What spin conditions add to a lower bound

Example 1: disulfane, in 3-21G

Disulfane (H₂S₂, SMILES SS, with its heavy atoms numbered from the left). Its nuclei are fixed at these points, in Å:
S1 0.07 1.02 0.052
S2 −0.07 −1.02 0.052
H3 −0.9 1.277 −0.836
H4 0.9 −1.277 −0.836
We keep 14 electrons in 20 localized RHF/3-21G orbitals, and freeze 20 core electrons. Filled in Hartree–Fock: 1 = sp(S1), 2 = p(S1), 3 = σ(S1–S2), 4 = σ(S1–H3), 5 = sp(S2), 6 = p(S2), 7 = σ(S2–H4). Empty: 8 = σ*(S1–S2), 9 = σ*(S1–H3), 10 = σ*(S2–H4). Outer (empty, and beyond the valence shells): 11–14 = s, px, py, pz on S1; 15–18 = s, px, py, pz on S2; 19 = s on H3; 20 = s on H4.

H is the Hamiltonian in these orbitals, defined by its integrals rounded to doubles, and E(singlet), E(triplet) and E(quintet) are its lowest energies at those spins, in this finite basis and not the continuum. Energies are in millihartree, measured from the Hartree–Fock energy, rounded to −792.24160 hartree. Hartree–Fock means the solution that our iterations reach, which need not be the lowest. Bounds are proved, rounding errors included, and other numbers are only computed. The bounds are rounded outwards, and the windows between them come from the printed numbers. A solve can stop short of its optimum, usually by under 0.1 millihartree, so two solves of the same program can differ slightly.

A lower bound L comes from a semidefinite program that writes H − L as a sum of squares, plus terms that vanish at this electron number and spin. The P, Q and G conditions supply the squares O†O in which O is a sum of terms a_p a_q (P), of terms a†_p a†_q (Q), or of terms a†_p a_q and a constant (G). The T2′ condition supplies (C + u)†(C + u) + (C + v)(C + v)†, whose three-body parts cancel. Here C is a sum of cubic terms a†_p a_q a_r, and u and v are sums of single annihilators. The T1 condition supplies C†C + CC† with C a sum of terms a_p a_q a_r. The dual program minimizes the energy over one- and two-electron density matrices that give the vanishing terms a zero mean and no allowed square a negative one. No real state need have these relaxed density matrices.

Upper bounds come from selected-CI trial states of up to about a million determinants. For each state we try two or more choices of orbitals and starting point, suggested by a rough solve at its spin with the part of T2′ defined below, and keep the most promising. The number in brackets after each upper bound is the state's second-order perturbation correction, which estimates how far the bound is from the truth, unless the search has missed a lower state. Where a second-order correction has too many terms to sum, we estimate it from a random sample of them. After the rough solve, each solve starts near the trial state's density matrices or from an earlier solution, so a relaxed value that hardly affects the lower bound can stay too close to the trial state's.

The vanishing terms have the form X Y, where Y annihilates the state and X is any one-electron operator or constant. Y = N̂ − N is always available. What else we may use depends on which state of total spin S we choose to describe.
- None of them. We average over a spin multiplet and say nothing of its S. The density matrices are then spin-symmetric, which makes the program small, but the bound holds for all spins at once.
- Singlet. We also use Y = S₊, S₋ and S_z, at no extra cost.
- S_z. We take a state with S_z = S and use Y = N̂↑ − N↑ and N̂↓ − N↓. That takes about three times as many variables, and the bound holds for every spin from S up.
- Mean of S². We average over the multiplet, and use Y = Ŝ² − S(S + 1) with a constant X, which keeps the program small.
- Highest weight. We take the state with S_z = S, and use Y = S₊ as well.
Below, T2′ means its doublet part, in which C has spin ½, for a singlet or an average, and otherwise its terms that change S_z by ½. All cubic conditions means T1 and the whole of T2′. Where the relaxed occupations differ greatly from the trial state's, either the search for a trial state has missed a lower state, or the conditions don't fix the occupations, as often happens when several states have similar energies.

To gauge the correlation, we look at some of the strongest pair excitations, which move both electrons of a filled orbital i to an empty one a. Each couples to Hartree–Fock by K = (ia|ia) and lies Δ above it, so mixing in that one alone changes the energy by Δ/2 − √(Δ²/4 + K²).
Pair excitations: σ(S1–H3) → σ*(S1–H3) has K = 140 and Δ = 1385, which give −14.0; σ(S1–S2) → σ*(S1–S2) has K = 111 and Δ = 1109, which give −11.0; σ(S1–H3) → outer s(H3) has K = 74 and Δ = 2852, which give −1.9.

The singlet, with S(S + 1) = 0, has E(singlet) ≤ −137.08 (−0.25).
spin condition | squares | relaxed ⟨Ŝ²⟩ | E(singlet) ≥ | window
none | P, Q and G | 0.02 | −176.35 | 39.27
none | with T2′ | 0.00 | −138.19 | 1.11
none | with all cubic conditions | 0.00 | −138.19 | 1.11
singlet | P, Q and G | 0.00 | −176.08 | 39.00
singlet | with T2′ | 0.00 | −138.19 | 1.11
Some orbitals' occupations, with the singlet condition:
orbital | trial state | relaxed, with P, Q and G | relaxed, with T2′
σ(S1–S2) | 1.96 | 1.95 | 1.96
σ*(S1–S2) | 0.05 | 0.06 | 0.05
σ*(S1–H3) | 0.03 | 0.04 | 0.03
σ*(S2–H4) | 0.03 | 0.04 | 0.03

The triplet, with S(S + 1) = 2, has E(triplet) ≤ 31.98 (−0.71).
spin condition | squares | relaxed ⟨Ŝ²⟩ | E(triplet) ≥ | window
S_z | P, Q and G | 2.02 | −18.95 | 50.93
S_z | with T2′ | 2.02 | 28.82 | 3.16
mean of S² | P, Q and G | 2.00 | −110.35 | 142.33
mean of S² | with T2′ | 2.00 | −45.38 | 77.36
mean of S² | with all cubic conditions | 2.00 | −40.96 | 72.94
highest weight | P, Q and G | 2.00 | −18.12 | 50.10
highest weight | with T2′ | 2.00 | 28.97 | 3.01
Some orbitals' occupations and spin densities n↑ − n↓, with the highest-weight condition:
orbital | trial state | relaxed, with P, Q and G | relaxed, with T2′
sp(S1) | 1.96, 0.03 | 1.93, 0.04 | 1.96, 0.03
p(S1) | 1.53, 0.45 | 1.54, 0.43 | 1.52, 0.46
σ(S1–H3) | 1.95, 0.02 | 1.94, 0.02 | 1.95, 0.02
sp(S2) | 1.96, 0.03 | 1.93, 0.04 | 1.95, 0.03
p(S2) | 1.53, 0.45 | 1.54, 0.43 | 1.54, 0.44
σ*(S1–S2) | 0.99, 0.93 | 0.95, 0.89 | 0.99, 0.93

The quintet, with S(S + 1) = 6, has E(quintet) ≤ 253.49 (−1.4).
spin condition | squares | relaxed ⟨Ŝ²⟩ | E(quintet) ≥ | window
S_z | P, Q and G | 6.02 | 204.01 | 49.48
S_z | with T2′ | 6.02 | 249.49 | 4.00
mean of S² | P, Q and G | 6.00 | 92.52 | 160.97
mean of S² | with T2′ | 6.00 | 172.06 | 81.43
mean of S² | with all cubic conditions | 6.00 | 178.81 | 74.68
highest weight | P, Q and G | 6.00 | 204.43 | 49.06
highest weight | with T2′ | 6.00 | 249.60 | 3.89
Some orbitals' occupations and spin densities n↑ − n↓, with the highest-weight condition:
orbital | trial state | relaxed, with P, Q and G | relaxed, with T2′
sp(S1) | 1.91, 0.08 | 1.89, 0.09 | 1.91, 0.08
p(S1) | 1.13, 0.85 | 1.16, 0.82 | 1.13, 0.85
σ(S1–H3) | 1.91, 0.07 | 1.89, 0.08 | 1.91, 0.07
sp(S2) | 1.91, 0.08 | 1.89, 0.09 | 1.91, 0.08
p(S2) | 1.14, 0.85 | 1.16, 0.82 | 1.14, 0.84
σ*(S1–S2) | 1.00, 0.95 | 0.98, 0.93 | 0.99, 0.95
σ*(S1–H3) | 0.48, 0.45 | 0.48, 0.44 | 0.49, 0.45
σ*(S2–H4) | 0.45, 0.42 | 0.47, 0.43 | 0.45, 0.42

The best bounds in each spin's table give 166.05 ≤ E(triplet) − E(singlet) ≤ 170.17 and 217.62 ≤ E(quintet) − E(triplet) ≤ 224.52. So the singlet is the lowest of these. The triplet's bound with the S_z condition, 28.82, covers every higher spin too, so the ground state of H is a singlet.

Example 2: the molecule H₃OPS (SMILES POS) with its H4–P–O–S dihedral at 30°, in STO-3G

The definitions and methods carry over from above, with every symbol now referring to this example.

The molecule H₃OPS (SMILES POS), turned about its P–O bond so that the dihedral H4–P–O–S is 30° (from 43°). Its nuclei are fixed at these points, in Å:
P 0.024 −0.116 1.488
O 0.2 0.589 0.009
S −0.143 −0.13 −1.486
H4 0.257 −1.456 1.127
H5 1.345 0.008 1.952
H6 −1.285 0.544 −1.69
We keep 20 electrons in 15 localized RHF/STO-3G orbitals, and freeze 22 core electrons. Filled in Hartree–Fock: 1 = sp(P), 2 = σ(P–O), 3 = σ(P–H4), 4 = σ(P–H5), 5 = sp(O), 6 = p(O), 7 = σ(O–S), 8 = sp(S), 9 = p(S), 10 = σ(S–H6). Empty: 11 = σ*(P–O), 12 = σ*(P–H4), 13 = σ*(P–H5), 14 = σ*(O–S), 15 = σ*(S–H6).

Energies are in millihartree, measured from the Hartree–Fock energy, rounded to −805.61638 hartree.

Pair excitations: σ(O–S) → σ*(O–S) has K = 169 and Δ = 1414, which give −19.9; σ(S–H6) → σ*(S–H6) has K = 148 and Δ = 1454, which give −14.9; σ(P–H4) → σ*(P–H4) has K = 145 and Δ = 1400, which give −14.9.

The singlet, with S(S + 1) = 0, has E(singlet) ≤ −134.00 (0.00).
spin condition | squares | relaxed ⟨Ŝ²⟩ | E(singlet) ≥ | window
none | P, Q and G | 0.04 | −160.90 | 26.90
none | with T2′ | 0.00 | −134.87 | 0.87
none | with all cubic conditions | 0.00 | −134.87 | 0.87
singlet | P, Q and G | 0.00 | −160.35 | 26.35
singlet | with T2′ | 0.00 | −134.87 | 0.87
Some orbitals' occupations, with the singlet condition:
orbital | trial state | relaxed, with P, Q and G | relaxed, with T2′
σ(O–S) | 1.96 | 1.95 | 1.96
σ*(P–O) | 0.04 | 0.06 | 0.04
σ*(P–H4) | 0.03 | 0.04 | 0.04
σ*(O–S) | 0.06 | 0.09 | 0.06

The triplet, with S(S + 1) = 2, has E(triplet) ≤ 41.06 (−0.01).
spin condition | squares | relaxed ⟨Ŝ²⟩ | E(triplet) ≥ | window
S_z | P, Q and G | 2.02 | 5.00 | 36.06
S_z | with T2′ | 2.01 | 38.97 | 2.09
mean of S² | P, Q and G | 2.00 | −97.77 | 138.83
mean of S² | with T2′ | 2.00 | −34.29 | 75.35
mean of S² | with all cubic conditions | 2.00 | −33.24 | 74.30
highest weight | P, Q and G | 2.00 | 5.54 | 35.52
highest weight | with T2′ | 2.00 | 39.05 | 2.01
Some orbitals' occupations and spin densities n↑ − n↓, with the highest-weight condition:
orbital | trial state | relaxed, with P, Q and G | relaxed, with T2′
sp(P) | 1.90, 0.08 | 1.87, 0.10 | 1.90, 0.09
sp(O) | 1.92, 0.08 | 1.92, 0.07 | 1.92, 0.07
p(O) | 1.61, 0.38 | 1.62, 0.36 | 1.60, 0.39
p(S) | 1.62, 0.38 | 1.63, 0.36 | 1.63, 0.37
σ*(P–O) | 0.27, 0.23 | 0.30, 0.24 | 0.27, 0.23
σ*(O–S) | 0.78, 0.71 | 0.75, 0.67 | 0.78, 0.71

The quintet, with S(S + 1) = 6, has E(quintet) ≤ 339.35 (−0.01).
spin condition | squares | relaxed ⟨Ŝ²⟩ | E(quintet) ≥ | window
S_z | P, Q and G | 6.03 | 296.60 | 42.75
S_z | with T2′ | 6.02 | 334.85 | 4.50
mean of S² | P, Q and G | 6.00 | 100.54 | 238.81
mean of S² | with T2′ | 6.00 | 186.54 | 152.81
mean of S² | with all cubic conditions | 6.00 | 188.52 | 150.83
highest weight | P, Q and G | 6.00 | 297.04 | 42.31
highest weight | with T2′ | 6.00 | 335.01 | 4.34
Some orbitals' occupations and spin densities n↑ − n↓, with the highest-weight condition:
orbital | trial state | relaxed, with P, Q and G | relaxed, with T2′
sp(P) | 1.84, 0.15 | 1.76, 0.21 | 1.82, 0.17
sp(O) | 1.88, 0.11 | 1.87, 0.12 | 1.88, 0.12
p(O) | 1.29, 0.71 | 1.36, 0.63 | 1.31, 0.69
p(S) | 1.20, 0.80 | 1.25, 0.75 | 1.21, 0.78
σ*(P–O) | 0.70, 0.66 | 0.63, 0.58 | 0.68, 0.64
σ*(P–H5) | 0.06, 0.03 | 0.13, 0.09 | 0.08, 0.05
σ*(O–S) | 0.90, 0.84 | 0.88, 0.82 | 0.90, 0.84
σ*(S–H6) | 0.46, 0.42 | 0.46, 0.41 | 0.45, 0.41

The best bounds in each spin's table give 173.05 ≤ E(triplet) − E(singlet) ≤ 175.93 and 293.95 ≤ E(quintet) − E(triplet) ≤ 300.30. So the singlet is the lowest of these. The triplet's bound with the S_z condition, 38.97, covers every higher spin too, so the ground state of H is a singlet.

Example 3: sulfurous acid, in the valence orbitals of 6-31G

The definitions and methods carry over from above, with every symbol now referring to this example.

Sulfurous acid (H₂O₃S, SMILES OS(=O)O, with its heavy atoms numbered from the left). Its nuclei are fixed at these points, in Å:
O1 0.158 −0.756 −1.274
S −0.437 0.127 0
O3 0.323 1.351 0
O4 0.158 −0.756 1.274
H5 0.941 −0.368 −1.673
H6 0.941 −0.368 1.673
We keep 26 electrons in 18 localized RHF/6-31G valence orbitals, freeze 16 core electrons and leave out everything beyond the span of the intrinsic atomic orbitals (built on a minimal ANO-RCC basis). Filled in Hartree–Fock: 1 = sp(O1), 2 = p(O1), 3 = σ(O1–S), 4 = σ(O1–H5), 5 = sp(S), 6 = σ(S–O3), 7 = σ(S–O4), 8 = s(O3), 9 = pz(O3), 10 = p(O3), 11 = sp(O4), 12 = p(O4), 13 = σ(O4–H6). Empty: 14 = σ*(O1–S), 15 = σ*(O1–H5), 16 = σ*(S–O3), 17 = σ*(S–O4), 18 = σ*(O4–H6).

Energies are in millihartree, measured from the Hartree–Fock energy, rounded to −622.93130 hartree.

Pair excitations: σ(O4–H6) → σ*(O4–H6) has K = 172 and Δ = 2238, which give −13.1; σ(S–O4) → σ*(S–O4) has K = 142 and Δ = 1623, which give −12.3; σ(S–O3) → σ*(S–O3) has K = 153 and Δ = 2269, which give −10.3.

The singlet, with S(S + 1) = 0, has E(singlet) ≤ −159.40 (−0.06).
spin condition | squares | relaxed ⟨Ŝ²⟩ | E(singlet) ≥ | window
none | P, Q and G | 0.01 | −185.95 | 26.55
none | with T2′ | 0.00 | −160.73 | 1.33
none | with all cubic conditions | 0.00 | −160.73 | 1.33
singlet | P, Q and G | 0.00 | −185.79 | 26.39
singlet | with T2′ | 0.00 | −160.73 | 1.33
Some orbitals' occupations, with the singlet condition:
orbital | trial state | relaxed, with P, Q and G | relaxed, with T2′
pz(O3) | 1.97 | 1.97 | 1.97
σ*(O1–S) | 0.06 | 0.08 | 0.06
σ*(S–O3) | 0.04 | 0.05 | 0.04
σ*(S–O4) | 0.06 | 0.08 | 0.06

The triplet, with S(S + 1) = 2, has E(triplet) ≤ 109.60 (−0.19).
spin condition | squares | relaxed ⟨Ŝ²⟩ | E(triplet) ≥ | window
S_z | P, Q and G | 2.01 | 61.87 | 47.73
S_z | with T2′ | 2.03 | 106.09 | 3.51
mean of S² | P, Q and G | 2.00 | −106.60 | 216.20
mean of S² | with T2′ | 2.00 | −42.15 | 151.75
mean of S² | with all cubic conditions | 2.00 | −41.47 | 151.07
highest weight | P, Q and G | 2.00 | 62.29 | 47.31
highest weight | with T2′ | 2.00 | 106.39 | 3.21
Some orbitals' occupations and spin densities n↑ − n↓, with the highest-weight condition:
orbital | trial state | relaxed, with P, Q and G | relaxed, with T2′
sp(S) | 1.77, 0.22 | 1.79, 0.19 | 1.78, 0.21
σ(S–O4) | 1.89, 0.09 | 1.90, 0.08 | 1.89, 0.09
pz(O3) | 1.93, 0.07 | 1.88, 0.10 | 1.91, 0.08
p(O3) | 1.56, 0.42 | 1.64, 0.34 | 1.58, 0.41
σ*(O1–S) | 0.51, 0.46 | 0.52, 0.46 | 0.53, 0.47
σ*(S–O4) | 0.55, 0.49 | 0.52, 0.46 | 0.52, 0.47

The quintet, with S(S + 1) = 6, has E(quintet) ≤ 397.35 (−0.11).
spin condition | squares | relaxed ⟨Ŝ²⟩ | E(quintet) ≥ | window
S_z | P, Q and G | 6.02 | 357.30 | 40.05
S_z | with T2′ | 6.01 | 394.14 | 3.21
mean of S² | P, Q and G | 6.00 | 134.60 | 262.75
mean of S² | with T2′ | 6.00 | 213.72 | 183.63
mean of S² | with all cubic conditions | 6.00 | 215.00 | 182.35
highest weight | P, Q and G | 6.00 | 357.85 | 39.50
highest weight | with T2′ | 6.00 | 394.22 | 3.13
Some orbitals' occupations and spin densities n↑ − n↓, with the highest-weight condition:
orbital | trial state | relaxed, with P, Q and G | relaxed, with T2′
p(O1) | 1.69, 0.31 | 1.66, 0.34 | 1.67, 0.33
sp(S) | 1.67, 0.32 | 1.67, 0.32 | 1.68, 0.31
σ(S–O4) | 1.85, 0.15 | 1.87, 0.13 | 1.86, 0.13
pz(O3) | 1.53, 0.47 | 1.67, 0.33 | 1.59, 0.41
p(O3) | 1.78, 0.22 | 1.66, 0.34 | 1.73, 0.26
p(O4) | 1.69, 0.30 | 1.66, 0.34 | 1.66, 0.33
σ*(O1–S) | 0.97, 0.92 | 0.94, 0.89 | 0.97, 0.92
σ*(S–O4) | 0.97, 0.93 | 0.94, 0.89 | 0.97, 0.92

The best bounds in each spin's table give 265.79 ≤ E(triplet) − E(singlet) ≤ 270.33 and 284.62 ≤ E(quintet) − E(triplet) ≤ 290.96. So the singlet is the lowest of these. The triplet's bound with the S_z condition, 106.09, covers every higher spin too, so the ground state of H is a singlet.

Example 4: bromomethane with its C–Br bond stretched to 3.65 Å, in 3-21G

The definitions and methods carry over from above, with every symbol now referring to this example.

Bromomethane (CH₃Br, SMILES CBr), with its C–Br bond stretched from 1.94 to 3.65 Å. Its nuclei are fixed at these points, in Å:
C 0 2.88 0
Br 0 −0.77 0
H3 −0.516 3.217 −0.893
H4 −0.516 3.217 0.893
H5 1.032 3.217 0
We keep 14 electrons in 22 localized RHF/3-21G orbitals, and freeze 30 core electrons. Filled in Hartree–Fock: 1 = σ(C–Br), 2 = σ(C–H3), 3 = σ(C–H4), 4 = σ(C–H5), 5 = s(Br), 6 = px(Br), 7 = pz(Br). Empty: 8 = σ*(C–Br), 9 = σ*(C–H3), 10 = σ*(C–H4), 11 = σ*(C–H5). Outer (empty, and beyond the valence shells): 12–15 = s, px, py, pz on C; 16–19 = s, px, py, pz on Br; 20 = s on H3; 21 = s on H4; 22 = s on H5.

Energies are in millihartree, measured from the Hartree–Fock energy, rounded to −2599.26479 hartree.

Pair excitations: σ(C–Br) → σ*(C–Br) has K = 135 and Δ = 340, which give −47.1; σ(C–H5) → σ*(C–H5) has K = 158 and Δ = 1715, which give −14.4; px(Br) → outer px(Br) has K = 68 and Δ = 1827, which give −2.5.

The singlet, with S(S + 1) = 0, has E(singlet) ≤ −230.75 (−0.10).
spin condition | squares | relaxed ⟨Ŝ²⟩ | E(singlet) ≥ | window
none | P, Q and G | 0.32 | −268.72 | 37.97
none | with T2′ | 0.05 | −232.33 | 1.58
none | with all cubic conditions | 0.03 | −231.97 | 1.22
singlet | P, Q and G | 0.00 | −267.86 | 37.11
singlet | with T2′ | 0.00 | −232.28 | 1.53
Some orbitals' occupations, with the singlet condition:
orbital | trial state | relaxed, with P, Q and G | relaxed, with T2′
σ(C–Br) | 1.30 | 1.39 | 1.31
px(Br) | 1.99 | 1.92 | 1.98
pz(Br) | 1.99 | 1.92 | 1.98
σ*(C–Br) | 0.67 | 0.72 | 0.68

The triplet, with S(S + 1) = 2, has E(triplet) ≤ −224.35 (−0.09).
spin condition | squares | relaxed ⟨Ŝ²⟩ | E(triplet) ≥ | window
S_z | P, Q and G | 2.02 | −252.56 | 28.21
S_z | with T2′ | 2.00 | −224.90 | 0.55
mean of S² | P, Q and G | 2.00 | −264.34 | 39.99
mean of S² | with T2′ | 2.00 | −226.85 | 2.50
mean of S² | with all cubic conditions | 2.00 | −225.98 | 1.63
highest weight | P, Q and G | 2.00 | −252.29 | 27.94
highest weight | with T2′ | 2.00 | −224.90 | 0.55
Some orbitals' occupations and spin densities n↑ − n↓, with the highest-weight condition:
orbital | trial state | relaxed, with P, Q and G | relaxed, with T2′
σ(C–Br) | 1.00, 0.99 | 1.44, 0.54 | 1.07, 0.91
px(Br) | 1.99, 0.00 | 1.70, 0.29 | 1.95, 0.05
pz(Br) | 1.99, 0.00 | 1.70, 0.29 | 1.95, 0.05
σ*(C–Br) | 0.96, 0.95 | 1.08, 0.82 | 0.98, 0.93
σ*(C–H3) | 0.03, 0.01 | 0.04, 0.01 | 0.03, 0.01
σ*(C–H4) | 0.03, 0.01 | 0.04, 0.01 | 0.03, 0.01

The quintet, with S(S + 1) = 6, has E(quintet) ≤ 223.34 (−0.17).
spin condition | squares | relaxed ⟨Ŝ²⟩ | E(quintet) ≥ | window
S_z | P, Q and G | 6.03 | 164.46 | 58.88
S_z | with T2′ | 6.05 | 209.17 | 14.17
mean of S² | P, Q and G | 6.00 | −63.90 | 287.24
mean of S² | with T2′ | 6.00 | 26.48 | 196.86
mean of S² | with all cubic conditions | 6.00 | 39.26 | 184.08
highest weight | P, Q and G | 6.00 | 164.68 | 58.66
highest weight | with T2′ | 6.00 | 209.34 | 14.00
Some orbitals' occupations and spin densities n↑ − n↓, with the highest-weight condition:
orbital | trial state | relaxed, with P, Q and G | relaxed, with T2′
σ(C–Br) | 0.99, 0.98 | 1.36, 0.61 | 1.33, 0.64
σ(C–H5) | 1.35, 0.63 | 1.70, 0.27 | 1.69, 0.28
px(Br) | 1.99, 0.00 | 1.63, 0.35 | 1.68, 0.30
pz(Br) | 1.99, 0.00 | 1.63, 0.36 | 1.69, 0.30
σ*(C–Br) | 0.98, 0.98 | 1.08, 0.85 | 1.08, 0.87
σ*(C–H3) | 0.17, 0.15 | 0.29, 0.26 | 0.29, 0.27
σ*(C–H4) | 0.17, 0.15 | 0.29, 0.26 | 0.29, 0.27
σ*(C–H5) | 0.53, 0.52 | 0.30, 0.27 | 0.29, 0.27

The best bounds in each spin's table give 5.85 ≤ E(triplet) − E(singlet) ≤ 7.62 and 433.69 ≤ E(quintet) − E(triplet) ≤ 448.24. So the singlet is the lowest of these. The triplet's bound with the S_z condition, −224.90, covers every higher spin too, so the ground state of H is a singlet.

Example 5: the triplet CH₂Ge (SMILES [CH2]=[Ge]) with its C–Ge bond stretched to 2.95 Å, in 3-21G

The definitions and methods carry over from above, with every symbol now referring to this example.

The triplet CH₂Ge (SMILES [CH2]=[Ge]), with its C–Ge bond stretched from 1.97 to 2.95 Å. Its nuclei are fixed at these points, in Å:
C 0 0 2.329
Ge 0 0 −0.621
H3 0 −0.895 2.945
H4 0 0.895 2.945
We keep 10 electrons in 20 localized ROHF/3-21G orbitals of the triplet, and freeze 30 core electrons. Filled in Hartree–Fock: 1 = σ(C–Ge), 2 = σ(C–H3), 3 = σ(C–H4), 4 = s(Ge). Half filled: 5 = px(C), 6 = py(Ge). Empty: 7 = σ*(C–Ge), 8 = σ*(C–H3), 9 = σ*(C–H4), 10 = px(Ge). Outer (empty, and beyond the valence shells): 11–14 = s, px, py, pz on C; 15–18 = s, px, py, pz on Ge; 19 = s on H3; 20 = s on H4.

Energies are in millihartree, measured from the Hartree–Fock energy, rounded to −2103.96585 hartree.

Pair excitations: σ(C–Ge) → σ*(C–Ge) has K = 113 and Δ = 573, which give −21.5; σ(C–H4) → σ*(C–H4) has K = 155 and Δ = 1719, which give −13.9; s(Ge) → px(Ge) has K = 77 and Δ = 622, which give −9.4.

The singlet, with S(S + 1) = 0, has E(singlet) ≤ −155.66 (−0.06).
spin condition | squares | relaxed ⟨Ŝ²⟩ | E(singlet) ≥ | window
singlet | P, Q and G | 0.00 | −206.48 | 50.82
singlet | with T2′ | 0.00 | −163.24 | 7.58
Some orbitals' occupations, with the singlet condition:
orbital | trial state | relaxed, with P, Q and G | relaxed, with T2′
σ(C–Ge) | 1.77 | 1.76 | 1.77
py(Ge) | 1.00 | 0.28 | 0.12
σ*(C–Ge) | 0.24 | 0.24 | 0.24
px(Ge) | 0.04 | 0.74 | 0.85

The triplet, with S(S + 1) = 2, has E(triplet) ≤ −153.49 (−0.05).
spin condition | squares | relaxed ⟨Ŝ²⟩ | E(triplet) ≥ | window
none | P, Q and G | 1.01 | −212.95 | 59.46
none | with T2′ | 0.28 | −164.23 | 10.74
none | with all cubic conditions | 0.23 | −163.95 | 10.46
S_z | P, Q and G | 2.28 | −196.55 | 43.06
S_z | with T2′ | 2.12 | −156.17 | 2.68
mean of S² | P, Q and G | 2.00 | −211.80 | 58.31
mean of S² | with T2′ | 2.00 | −161.11 | 7.62
mean of S² | with all cubic conditions | 2.00 | −160.18 | 6.69
highest weight | P, Q and G | 2.00 | −195.49 | 42.00
highest weight | with T2′ | 2.00 | −155.80 | 2.31
Some orbitals' occupations and spin densities n↑ − n↓, with the highest-weight condition:
orbital | trial state | relaxed, with P, Q and G | relaxed, with T2′
σ(C–Ge) | 1.79, 0.07 | 1.70, 0.12 | 1.77, 0.08
s(Ge) | 1.95, 0.00 | 1.90, 0.01 | 1.94, 0.00
px(C) | 0.95, 0.86 | 0.90, 0.67 | 0.94, 0.83
py(Ge) | 1.00, 0.96 | 0.83, 0.75 | 0.94, 0.89
σ*(C–Ge) | 0.22, 0.05 | 0.23, 0.07 | 0.23, 0.05
px(Ge) | 0.07, 0.04 | 0.41, 0.34 | 0.16, 0.12

The quintet, with S(S + 1) = 6, has E(quintet) ≤ −124.59 (−0.01).
spin condition | squares | relaxed ⟨Ŝ²⟩ | E(quintet) ≥ | window
S_z | P, Q and G | 6.03 | −143.52 | 18.93
S_z | with T2′ | 6.01 | −125.06 | 0.47
mean of S² | P, Q and G | 6.00 | −175.01 | 50.42
mean of S² | with T2′ | 6.00 | −129.38 | 4.79
mean of S² | with all cubic conditions | 6.00 | −129.06 | 4.47
highest weight | P, Q and G | 6.00 | −143.05 | 18.46
highest weight | with T2′ | 6.00 | −125.04 | 0.45
Some orbitals' occupations and spin densities n↑ − n↓, with the highest-weight condition:
orbital | trial state | relaxed, with P, Q and G | relaxed, with T2′
σ(C–Ge) | 1.04, 0.71 | 1.08, 0.69 | 1.04, 0.71
σ(C–H3) | 1.92, 0.04 | 1.91, 0.05 | 1.92, 0.04
σ(C–H4) | 1.92, 0.04 | 1.91, 0.05 | 1.92, 0.04
s(Ge) | 1.88, 0.07 | 1.84, 0.11 | 1.87, 0.07
px(C) | 0.99, 0.98 | 0.99, 0.97 | 0.99, 0.98
py(Ge) | 1.00, 0.99 | 0.99, 0.98 | 1.00, 0.99
σ*(C–Ge) | 0.16, 0.14 | 0.18, 0.15 | 0.16, 0.14
px(Ge) | 0.99, 0.99 | 0.98, 0.97 | 0.99, 0.99

The best bounds in each spin's table give −0.14 ≤ E(triplet) − E(singlet) ≤ 9.75 and 28.45 ≤ E(quintet) − E(triplet) ≤ 31.21. The singlet has the lowest trial energy, but the bounds don't prove that it lies below the triplet.